Three electrons in a harmonic trap with a barrier, in one dimension

Three electrons (ħ = m = 1) move in the continuum on the whole line, in the potential v(x) = 0.5x² + 2 exp(−x²/0.25). They have the softened Coulomb repulsion w(r) = 0.5/√(r² + 0.25). E is the lowest doublet, and E′ the lowest quartet.

Bounds, including those on v, orbital energies and Onsager's cost, are rounded outwards (lower ones down, upper ones up). Gaps and the percentage recovered come from the printed numbers.

Cutting the line at ±5 with Neumann conditions can only lower E, and v ≥ 12.500 outside. With one, two or three electrons out there, their repulsion dropped and the rest bounded as below, the energy is at least 2.872 + 12.500 = 15.372, 1.204 + 2 × 12.500 = 26.204 or 3 × 12.500 = 37.500. So a lower bound for |x| < 5 holds on the whole line, up to 15.372.

Inside the cuts, orbitals 1 to 5 have energies of at least 1.204, 1.653, 2.896, 3.666, 4.746. Dropping w gives E ≥ 2 × 1.204 + 1.653 = 4.061.

Onsager: w is positive definite, so the three electrons with countercharges 1, 0.8 and 1 at −1.25, 0 and 1.25 have energy ≥ 0, self-terms included. In place of their repulsion, v gains w(|x + 1.25|) + 0.8w(|x|) + w(|x − 1.25|), at a cost of ½(3 + 1² + 0.8² + 1²)w(0) + 1.6w(1.25) + w(2.5) ≤ 3.611. The new levels inside the cuts give E ≥ 2 × 2.598 + 2.971 − 3.611 = 4.556, recovering 41% of w's effect (about 1.22).

A preliminary trial state gives E ≤ 5.29. Bazley's inequality w ≥ P[P(w + c)⁻¹P]⁻¹P − c holds for any projection P and shift c > 0. If P keeps the orbital products with energy under the cutoff 5.29 + 3c, all others stay at or above 5.29, and a finite matrix gives the bound. Projected singly, the pairs in the orbitals (1,1,2), even or odd under exchange, would trade means for harmonic means:
pair | number | ⟨w⟩ | 1/⟨1/(w + 0.15)⟩ − 0.15
(1,1) even | 1 | 0.516 | 0.418
(1,2) odd | 1.5 | 0.467 − 0.191 ≈ 0.276 | 0.251
(1,2) even | 0.5 | 0.467 + 0.191 ≈ 0.658 | 0.578
First order is about 4.061 + 0.516 + 1.5 × 0.276 + 0.5 × 0.658 ≈ 5.320. The cutoff 5.74 keeps three doublets and gives 5.202. The best trial state's main configurations in the first eight orbitals have these uncertified weights.
orbitals | energy | in that matrix's lowest state | in the best trial state
(1,1,2) | 2 × 1.204 + 1.653 = 4.061 | 1.0000 | 0.9819
(1,2,3) | 1.204 + 1.653 + 2.896 = 5.753 | left out | 0.0119
(1,1,4) | 2 × 1.204 + 3.666 = 6.074 | left out | 0.0041
(2,3,3) | 1.653 + 2 × 2.896 = 7.445 | left out | 0.0006
(1,2,5) | 1.204 + 1.653 + 4.746 = 7.603 | left out | 0.0005
(1,3,4) | 1.204 + 2.896 + 3.666 = 7.766 | left out | 0.0003
(2,2,4) | 2 × 1.653 + 3.666 = 6.972 | left out | 0.0002
all others | – | under 0.0005 | 0.0005

Rayleigh–Ritz with walls at ±5 gives upper bounds, and gaps are relative to w's effect, 1.22.
c | cutoff | Neumann states | lower | upper | gap | time
0.15 | 5.74 | 3 | 5.20 | 5.33 | 11% | 60 ms
0.7 | 7.39 | 12 | 5.262 | 5.292 | 2.5% | 70 ms
1.5 | 9.79 | 38 | 5.2798 | 5.2852 | 0.44% | 70 ms
3 | 14.29 | 137 | 5.2830 | 5.2843 | 0.11% | 0.11 s
7 | 26.29 | 880 | 5.283902 | 5.284001 | 0.0081% | 1.1 s
At the fixed cutoff 14.29, c = 0.15 gives 5.27749, c = 1.5 gives 5.28208, c = 3 gives 5.28301 and c = 3.3 gives only the omitted states' 14.29 − 3 × 3.3 = 4.39. Altogether 5.283902 ≤ E ≤ 5.284001.

The same method encloses the other state.
state | bound without w (inside the cuts) | main orbitals and weight | lower | upper | minus E
lowest quartet | 5.753 | (1,2,3), 99% | 6.662826 | 6.662846 | [1.378825, 1.378944]

Other repulsions give:
w | E | E′ − E
0.05/√(r² + 0.25) | [4.18898, 4.18900] | [1.65812, 1.65816]
0.125/√(r² + 0.25) | [4.37570, 4.37574] | [1.60934, 1.60939]
0.25/√(r² + 0.25) | [4.68305, 4.68315] | [1.53004, 1.53017]
0.75/√(r² + 0.25) | [5.86650, 5.86703] | [1.23675, 1.23741]